Bose–Hubbard model on the strained honeycomb lattice at filling 3/4

Each site of the infinite strained honeycomb lattice (zigzag chains, joined by vertical bonds) holds any number of bosons, n = b†b. A site has 2 zigzag bonds and 1 vertical bond.
H = −Σ_zigzag K_ij − 2 Σ_vertical K_ij + Σ u_i, with K_ij = b_i†b_j + h.c. and u = 8n(n − 1).
Bound e, the lowest energy per site at mean density ⟨n⟩ = 3/4.

Bounds and percentage ranges are rounded outwards (lower ends down, upper ends up). Gaps and other percentages come from the printed numbers.

Anderson's bound writes H as a sum of overlapping cluster Hamiltonians h, each at least its lowest level. A chemical potential handles the density: replacing u by v = u − 0.7n shifts e by −0.525. Each h conserves N = Σ n, so small N can be diagonalized (levels at or near the minimum are rounded down, to certified floors). For the tail of large N, h is bounded by a sum of one-site floors, since ±K_ij ≤ n_i + n_j.
A zigzag bond has h = −K₁₂ + ¼(v₁ + v₂). On |1, 1⟩, |2, 0⟩ (symmetrized) it is [−0.35, −2; −2, 3.65]. For N = 0…2 the lowest levels are 0, −1.175, −1.1785. For whole n the floor is 2n² − 3.175n ≥ 3n − 4.35 on each end, so h ≥ 3N − 8.7, which is at least 0.3 from N = 3 on.
A vertical bond has 2 times the h of a zigzag bond.
So e ≥ 0.525 − 1.1785 + 1/2 × (−2.357) ≥ −1.832.

For the star of bonds around a site, let h be 0.56u − 0.52n at the centre, plus the mean of 0.2u + 0.18n − K over its 2 zigzag neighbours, plus 0.24u − 0.04n − K for its vertical neighbour. For N = 0…6 the lowest levels are 0, −1.512, −1.903, −1.9366, −1.578, −0.238, 1.529. For whole n the floor is 4.48n² − 7n ≥ 3n − 5.52 on the centre, 0.8n² − 1.21n ≥ 3n − 5.43 on each of 2 tips and 1.92n² − 2.96n ≥ 3n − 4.24 on one tip, so h ≥ 3N − 20.62, which is at least 0.38 from N = 7 on. The stars add up to H with u replaced by u − 0.38n, so e ≥ 0.285 − 1.9366 ≥ −1.652.

Trial states bound e from above. The best Gutzwiller product of one-site states that was found has probabilities P(0), P(1), … ≈ 0.285, 0.680, 0.035, <0.001, … with |⟨b⟩| = 0.66. From its unrounded amplitudes, on-site energy 0.5722 and hopping −1.7618 give e ≤ −1.189. Products of clusters of 2 sites, holding all the vertical bonds, give −1.314. Those of 4 sites, holding 1/4 of the zigzag bonds and all the vertical bonds, give −1.333.

In the table, a cluster's bonds first have equal weights within a class, each with its share of its ends. Then each u, n and bond gets its own weight. The chemical potential is optimized for every entry. Sectors up to the listed N are certified one by one, on symmetric states, which hold the lowest level by Perron–Frobenius. A double star is a bond and every bond that touches it. Gaps from the reweighted bounds to −1.333 are relative to T = 1.86, the size of the hopping energy in the cluster product.
clusters | sites | N ≤ | states in the largest sector | e ≥ (equal) | e ≥ (reweighted) | gap | seconds
bonds | 2, 2 | 24 | 13 | −1.829 | −1.829 | 27% | 0.1
stars | 4 | 7 | 70 | −1.658 | −1.652 | 17% | 0.08
double stars | 6, 6 | 10 | 1512 | −1.559 | −1.535 | 11% | 0.6
hexagons | 6 | 10 | 784 | −1.564 | −1.564 | 12% | 0.2

Once averaged over the lattice's symmetries, a state has the same ⟨n⟩, ⟨u⟩ and ⟨K⟩ throughout each class, and reweighting exploits that. The optimum of the equally weighted double stars has these uncertified averages (leaving out a cluster whose bonds' best weights are nearly 0, where any missing share lies):
part | averages | its best share of the class's u or K
α: 2 sites of degree 3 | ⟨n⟩ = 0.72, ⟨u⟩ = 0.48 | 0.65
β: 2 sites of degree 1 | ⟨n⟩ = 0.73, ⟨u⟩ = 0.47 | 0.24
γ: 2 sites of degree 1 | ⟨n⟩ = 0.66, ⟨u⟩ = 0.30 | 0.10
1 zigzag bond α–α | ⟨K⟩ = 0.76 | 0.54
2 vertical bonds α–β | ⟨K⟩ = 1.11 | 0.99
2 zigzag bonds α–γ | ⟨K⟩ = 1.00 | 0.45
After reweighting, ⟨u⟩ = 0.52 on sites, ⟨K⟩ = 0.97 on zigzag bonds and ⟨K⟩ = 1.08 on vertical bonds. Leaving the weights of n, of u or of the bonds unoptimized gives −1.541, −1.545 or −1.554. With all weights free, also making equivalent sites agree on every P(n) up to n = 4 gives −1.534. Thus −1.534 ≤ e ≤ −1.333, and the Gutzwiller bound is too high by 7.7% to 19% of T.

With the hopping scaled by s, using reweighted double stars:
s | e ≥ | Gutzwiller e ≤ | its largest |⟨b⟩|
1/4 | −0.272 | −0.207 | 0.48
1/2 | −0.625 | −0.464 | 0.54
3/4 | −1.049 | −0.787 | 0.60
5/4 | −2.071 | −1.664 | 0.71
3/2 | −2.648 | −2.196 | 0.75
2 | −3.890 | −3.374 | 0.79
As e is concave in s, the true hopping energy at s = 1 is at least (−3.89 + 1.333)/1 = −2.557 and at most (−1.333 + 0.625)/0.5 = −1.416.